Bottom of the lowest band, from local energies, in a face-centred cubic lattice with space group Fd3̄m

A particle in the infinite continuum has H = −∇² + V, where

V = −4 C₁ + 4 C₂
C₁ = cos(3x + y + z) + cos(3x + y − z) + cos(3x − y + z) − cos(3x − y − z) + cyclic
C₂ = cos 4x + cos 4y + cos 4z

Lengths are in units of a/2π and energies of (2πħ/a)²/2m, for a cube of side a. Reciprocal vectors G = (h, j, l) have integer entries that are all even or all odd, and |G|² = h² + j² + l². Bound the least energy E₀, which is measured from V's mean. “+ cyclic” adds the two images, under x → y → z → x, of all the terms before it in its sum.

Bounds are rounded outwards (lower ones down, upper ones up). Percentages come from the printed numbers.

Term by term V ≥ −(4×12 + 4×3) = −60, and subdividing the cell proves V ≥ v = −46. To improve on E₀ ≥ −46, write H = (∇ + ∇S)†·(∇ + ∇S) + ε, with S real and periodic. Here ε = V + ∇²S − |∇S|² is the local energy of exp(−S). The first term is nonnegative and annihilates exp(−S), so min ε ≤ E₀ ≤ max ε (Barta).

Build S from C₁ and C₂. Each symmetrized wave C below has −∇²C = tC, so its coefficient in ∇Cᵢ·∇Cⱼ is that in CᵢCⱼ times (tᵢ + tⱼ − t)/2.

wave | t | size at most
C₁ | 11 | 12
C₂ | 16 | 3
C₃ = sin(x + y) sin z + cos(x − y) cos z | 3 | 2
C₄ = cos(2x + 2y) − cos(2x − 2y) + cyclic | 8 | 6
C₅ = cos 2x cos 2y cos 2z | 12 | 1
C₆ = cos(3x + 3y + z) − cos(3x + 3y − z) + cos(3x − 3y + z) + cos(3x − 3y − z) + cyclic | 19 | 12
C₇ = cos 4x sin 2y sin 2z + cyclic | 24 | 3
C₈ = cos(4x + 4y) + cos(4x − 4y) + cyclic | 32 | 6
C₉ = cos(5x + 3y + z) + cos(5x + 3y − z) − cos(5x − 3y + z) + cos(5x − 3y − z) + cos(5x + y + 3z) − cos(5x + y − 3z) + cos(5x − y + 3z) + cos(5x − y − 3z) + cyclic | 35 | 24
C₁₀ = sin 4x sin 4y cos 2z + cyclic | 36 | 3
C₁₁ = sin 6x sin 2y + sin 6x sin 2z + cyclic | 40 | 6
C₁₂ = cos 6x cos 2y cos 2z + cyclic | 44 | 3
C₁₃ = cos(7x + y + z) + cos(7x + y − z) + cos(7x − y + z) − cos(7x − y − z) + cyclic | 51 | 12
C₁₄ = cos 8x + cos 8y + cos 8z | 64 | 3

C₁² = 6 − 3 C₄ + 12 C₅ − 8 C₇ + 2 C₈ − 4 C₁₀ − 2 C₁₁ + 2 C₁₂, so |∇C₁|² = 66 − 21 C₄ + 60 C₅ + 8 C₇ − 10 C₈ + 28 C₁₀ + 18 C₁₁ − 22 C₁₂
C₁C₂ = 3 C₃ + C₆ + (1/2) C₉ + (1/2) C₁₃, so ∇C₁·∇C₂ = 36 C₃ + 4 C₆ − 2 C₉ − 6 C₁₃
C₂² = 3/2 + C₈ + (1/2) C₁₄, so |∇C₂|² = 24 − 8 C₁₄

For S = s₁C₁ + s₂C₂, ε has mean −66 s₁² − 24 s₂², and its terms include C₁ times −4 − 11 s₁ and C₂ times 4 − 16 s₂.

The coefficients −4/11 and 0.25 would make ∇²S cancel V. Tuned for a term-by-term estimate, S = −0.01 C₁ + 0.25 C₂ gives
ε = −1.5066 − 3.89 C₁ + 0.18 C₃ + 0.0021 C₄ − 0.006 C₅ + 0.02 C₆ − 0.0008 C₇ + 0.001 C₈ − 0.01 C₉ − 0.0028 C₁₀ − 0.0018 C₁₁ + 0.0022 C₁₂ − 0.03 C₁₃ + 0.5 C₁₄.
The waves add up to at most 49.44 in size, so E₀ ≥ −51.0, which is no better than v.

Tuned for the true minimum, S = −0.082 C₁ + 0.33 C₂ gives
ε = −3.057384 − 3.098 C₁ − 1.28 C₂ + 1.94832 C₃ + 0.141204 C₄ − 0.40344 C₅ + 0.21648 C₆ − 0.053792 C₇ + 0.06724 C₈ − 0.10824 C₉ − 0.188272 C₁₀ − 0.121032 C₁₁ + 0.147928 C₁₂ − 0.32472 C₁₃ + 0.8712 C₁₄.
Subdivision proves −24.2 ≤ ε ≤ 31 everywhere.

Since min ε is concave in S, it can be maximized numerically, and then proved by subdivision. The listed waves join S in order of their terms' sizes in the last ε above. The shortfall is measured from the upper end of −19.451 ≤ E₀ ≤ −19.450, which Ritz's method and a Schur complement give in 763 fully symmetric functions (the ground state is positive, so it has that symmetry).

waves in S | rounded coefficients of C₁, C₂ | E₀ ≥ | relative shortfall | time
C₁ and C₂ | −0.082, 0.33 | −24.14 | 24% | 0.5 s
+ C₃, C₁₃ | −0.16, 0.21 | −20.96 | 7.8% | 0.8 s
+ C₆, C₉, C₁₄ | −0.19, 0.13 | −20.15 | 3.6% | 0.97 s

Add one wave to C₁ and C₂ and optimize again, for six of the twelve others, leaving out three that converge poorly. C₆ with a rounded coefficient of 0.037 gives E₀ ≥ −22.32 (removing 39% of the shortfall), C₉ with −0.0086 gives −22.89 (27%) and C₁₄ with 0.022 gives −21.97 (46%).

Second-order perturbation theory gives −4²×6/11 − 4²×(3/2)/16 ≈ −10.23, which is provably too high, by about 47% of |E₀|.